Zero-point energy of ²⁷Al²⁸Si⁺ from local energies

The ³Σ⁻ state of ²⁷Al²⁸Si⁺, not rotating and with electron spin ignored, is modelled in cm⁻¹ on the whole line by

H = −6.493 d²/dx² + V, V = 4386y² + 1110y³ + 270y⁴, y = 1 − e⁻ˣ < 1.

Here x = 2.3(r − 2.419) for a bond length r in Å, and the reduced mass 13.735 u gives the kinetic coefficient K = 6.493. V was fitted to CCSD(T)/def2-TZVPP energies from 2.16 to 3.02 Å (rms error 2 cm⁻¹ about its unrounded minimum) and made to keep a single well outside that range; the rounded numbers define H.

Enclose the lowest eigenvalue E₀, and test the spectroscopic formulas for ²⁷Al²⁸Si⁺ against it. All claims are about this model, not about experiment.

Bounds, including any figure marked "at least", are rounded outwards (lower ones down, upper ones up). Slacks and percentages come from the printed numbers.

Expanding, V = 4386(x² − 0.7469x³ + 0.2653x⁴ + …). Perturbation theory then gives levels Y₀₀ + ωₑ(v + ½) − ωₑxₑ(v + ½)², with ωₑ = 2√(6.493·4386) = 337.51028, ωₑxₑ = 4.20834 and Dunham's constant Y₀₀ = −0.14649.

A Morse curve D(y − η)² has levels (2v + 1)√(KD)(1 − η) − K(v + ½)². With D = 3272 and η = −0.0085, V minus that curve is about −0.2364 − 55.62y + 1114y² + 1110y³ + 270y⁴, which is at least −0.92 (lowest at y = 0.024). So

E₀ ≥ √(6.493·3272)·1.0085 − 6.493/4 − 0.92 ≥ 144.4.

For A = d/dx + W(y), H = K A†A + U with U = V − KW² + K(1 − y)dW/dy, so E₀ ≥ min U. A linear W repeats the Morse comparison. A term wy² in W would cancel the 1110y³ at w ≈ 3.30, and keeps U bounded below for |w| < √(270/6.493) = 6.45. Take

W = −0.37325 + 25.934y + 3.278y²,
U ≈ 167.485 − 0.1186y − 7.692y² + 6.039y³ + 200.2y⁴.

U has minima 167.410 at y = −0.147 and 167.410 at y = 0.132, so E₀ ≥ 167.40. That removes 99% of the Morse bound's slack. It is still 0.16 under the best upper bound below, 167.560700. In an uncertified grid solution the discarded K⟨A†A⟩ accounts for 0.00045 cm⁻¹, and the rest is the mean of U above the bound.

From above, take φ = exp(−25.69x − 26e⁻ˣ). Integrating by parts, 52⟨yⁿ⁺¹⟩ = (0.62 − n)⟨yⁿ⟩ + n⟨yⁿ⁻¹⟩, so ⟨y⟩ = 0.01192, ⟨y²⟩ = 0.0191436, ⟨y³⟩ = −4.95×10⁻⁵ and ⟨y⁴⟩ = 0.001107. The kinetic energy is 6.493·25.69/2, and

E₀ ≤ ⟨H⟩ ≈ 83.4026 + 83.9640 − 0.0549 + 0.2988, at most 167.611.

The local energy Hφ/φ ≈ 168.19 − 64.15y − 3.268y² + 1110y³ + 270y⁴ has variance σ² = 51.825. Also V ≥ 3320(y + 0.024)² − 8, which puts E₁ above 428.4. Temple's inequality, E₀ ≥ ⟨H⟩ − σ²/(E₁ − ⟨H⟩), then lowers ⟨H⟩ by 51.825/(428.4 − 167.611) ≈ 0.1987, to E₀ ≥ 167.411.

Now multiply φ by a polynomial F(y). Any positive ψ gives Barta's bound E₀ ≥ min Hψ/ψ, which is the factorization with W = −ψ′/ψ; a linear program chooses F for it. Temple's bound uses the F of lowest energy (Ritz's). Each slack is the distance below 167.560700, relative to the anharmonic shift |E₀ − ωₑ/2| = 1.19.

degree ≤ | Barta | slack | Temple | slack | Ritz (upper) | time
0 | −7799.6 | 670000% | 167.411 | 13% | 167.611 | 200 ms
2 | −3061.8 | 271000% | 167.43 | 11% | 167.607 | 400 ms
4 | −449.8 | 51900% | 167.5590 | 0.14% | 167.56098 | 500 ms
6 | 167.14 | 35% | 167.560692 | 0.00067% | 167.560701 | 700 ms
8 | 167.5521 | 0.72% | 167.560698 | 0.00017% | 167.560700 | 1.8 s

Barta's certificate for degree ≤ 6 is F = 1 + 0.0659y + 0.076y² − 1.0681y³ − 0.629y⁴ + 0.5075y⁵ + 0.901y⁶. Its local energy dips to 167.249 at y = −2.826, 167.187 at y = −0.601, 167.149 at y = −0.103 and 167.153 at y = 0.155, while φ has an rms width of 0.14 in y. Sturm's theorem shows that neither F nor (H − 167.14)(Fφ)/φ has a root with y ≤ 1.

Barta's bound passes Temple's for φ alone at degree 8. For ²⁷Al²⁸Si⁺ the best enclosure is 167.560698 ≤ E₀ ≤ 167.560700 cm⁻¹. Hence ωₑ/2 = 168.76 is too high by at least 1.1, ωₑ/2 − ωₑxₑ/4 = 167.703 is too high by at least 0.14 and ωₑ/2 − ωₑxₑ/4 + Y₀₀ = 167.55657 is too low by at least 0.0041.

Gaps and ratios use the printed bounds unless stated. Intermediate decimals and uncertified values are each rounded from full precision. The final lower bound is the table's at degree 8, and the worked certificates are lower rungs.